Quantum free energy of scalar vibrations on the bilayer triangular lattice with two types of bond at T = 1/10

The infinite bilayer triangular lattice has sites A and B in each cell (r₁,r₂). With a bare letter meaning cell 0, the bonds of type 1 are the translates of A–A(1,0), A–A(0,1), A–B, B–B(1,0) and B–B(0,1); those of type 2 are the translates of A–A(1,−1) and B–B(1,−1). Each site has one displacement u, with mass 2 on A and 1 on B and a pinning energy (1/2)u². Bonds have energy ½κ(u − u′)², with κ = 3 on type 1 and 1 on type 2. With ħ and Boltzmann's constant 1, bound W, the excess of the quantum over the classical free energy per mode.

Bounds are rounded outwards (lower ones down, upper ones up), and the gaps between them come from the printed numbers.

W is the mean of g = T ln(sinh y/y), y = 5√x, over the eigenvalues x = ω² of D, the matrix of force constants with each row divided by the mass of its site. As a sum of T ln(1 + x/ν²) over Matsubara frequencies ν, g(x) has derivatives of alternating sign. The absolute entries of D map the site weights (1, 6) to (25, 195), at most 65/2 times as much, so x ≤ 65/2, and pinning gives x ≥ 1/2.

Site A has four springs of 3 to mass 2, one spring of 3 to mass 1 and two springs of 1 to mass 2, so Dᵢᵢ = 9 and (D²)ᵢᵢ = 9² + 4×9/4 + 9/2 + 2×1/4 = 95.
Site B has one spring of 3 to mass 2, four springs of 3 to mass 1 and two springs of 1 to mass 1, so Dᵢᵢ = 18 and (D²)ᵢᵢ = 18² + 9/2 + 4×9 + 2×1 = 733/2.

For k = 0, 1, …, the moments mₖ = ⟨xᵏ⟩ begin 1, 27/2, 923/4, 18225/4, 1574169/16, 35952741/16, 425918959/8, 41411981889/32. The means of (65/2 − x)xᵏ begin 19, 208, 23545/8, 795081/16, 30415503/32, 633252329/32. Those of (x − 1/2)xᵏ begin 13, 224, 35527/8, 1537719/16, 70331313/32, 1667723095/32, and with both factors 397/2, 22713/8, 48221, 14810211/16.

A Gauss, Radau or Lobatto rule replaces the spectrum by a few weighted nodes with the same moments up to order K, fixing none, one or both ends of x's range as nodes. The others are the roots of a polynomial that is orthogonal under the weight which vanishes at those ends. The rule integrates a Hermite interpolant of g, whose remainder has one sign, so rules with a node at 1/2 give lower bounds and the others upper bounds.
K = 1: Lobatto gives (19/32) g(1/2) + (13/32) g(65/2) ≈ 0.0937 + 0.9937, so W ≥ 1.087.
   Gauss gives g(27/2), so W ≤ 1.477.
K = 2: Radau gives (97/435) g(1/2) + (338/435) g(224/13) ≈ 0.035 + 1.323, so W ≥ 1.358.
   Radau gives (722/819) g(208/19) + (97/819) g(65/2) ≈ 1.150 + 0.290, so W ≤ 1.440.
K = 3: Lobatto gives 0.14434 g(1/2) + 0.79029 g(14.303) + 0.065365 g(65/2) ≈ 0.02279 + 1.20731 + 0.15989, so W ≥ 1.389.
   Gauss, from the roots of 776x² − 23058x + 132221, gives 0.5956 g(7.762) + 0.4044 g(21.95) ≈ 0.632 + 0.792, so W ≤ 1.424.
K = 4: Radau, from the roots of 483544x² − 16297004x + 115628495, gives 0.066883 g(1/2) + 0.6351385 g(10.15460) + 0.2979780 g(23.54865) ≈ 0.010559 + 0.792119 + 0.607320, so W ≥ 1.409.
   Radau, from the roots of 809944x² − 21247276x + 107140367, gives 0.4970 g(6.811) + 0.4765 g(19.42) + 0.02645 g(65/2) ≈ 0.486 + 0.870 + 0.065, so W ≤ 1.421.

Gaps are relative to the last row's midpoint, W ≈ 1.42, and some odd K are skipped.
K | W ≥ | W ≤ | gap/W
5 | 1.4128 | 1.4185 | 0.40%
6 | 1.4151 | 1.4179 | 0.20%
7 | 1.4157 | 1.4174 | 0.12%
8 | 1.41641 | 1.41720 | 0.056%
10 | 1.41672 | 1.41700 | 0.020%
12 | 1.416834 | 1.416930 | 0.0068%
14 | 1.416870 | 1.416907 | 0.0026%
16 | 1.416884 | 1.416899 | 0.0011%
18 | 1.4168892 | 1.4168951 | 0.00042%
20 | 1.4168914 | 1.4168939 | 0.00018%
These rules and 20 exact moments took 0.2 s. The Wigner–Kirkwood series begins with about 5.625 − 80.12 + 2511 − 101672 ≈ −99235, with growing terms. At K = 8, knowing only x ≤ 65 gives W ≤ 1.41727, and having no ceiling W ≤ 1.41733, which multiply the gap by 1.1 and 1.2. A floor of 0 in place of 1/2 gives W ≥ 1.41589, which multiplies it by 1.7.

Doubling the mass of every B changes the moments to 1, 9, 371/4, 4131/4, 194055/16, …, and K = 20 then gives 1.1304927 ≤ W′ ≤ 1.1304930. The reduced isotopic partition-function ratio r per B has ln r = 2(W − W′)/T, so 5.727968 ≤ ln r ≤ 5.728024, where Bigeleisen and Mayer's first-order formula gives 37.5.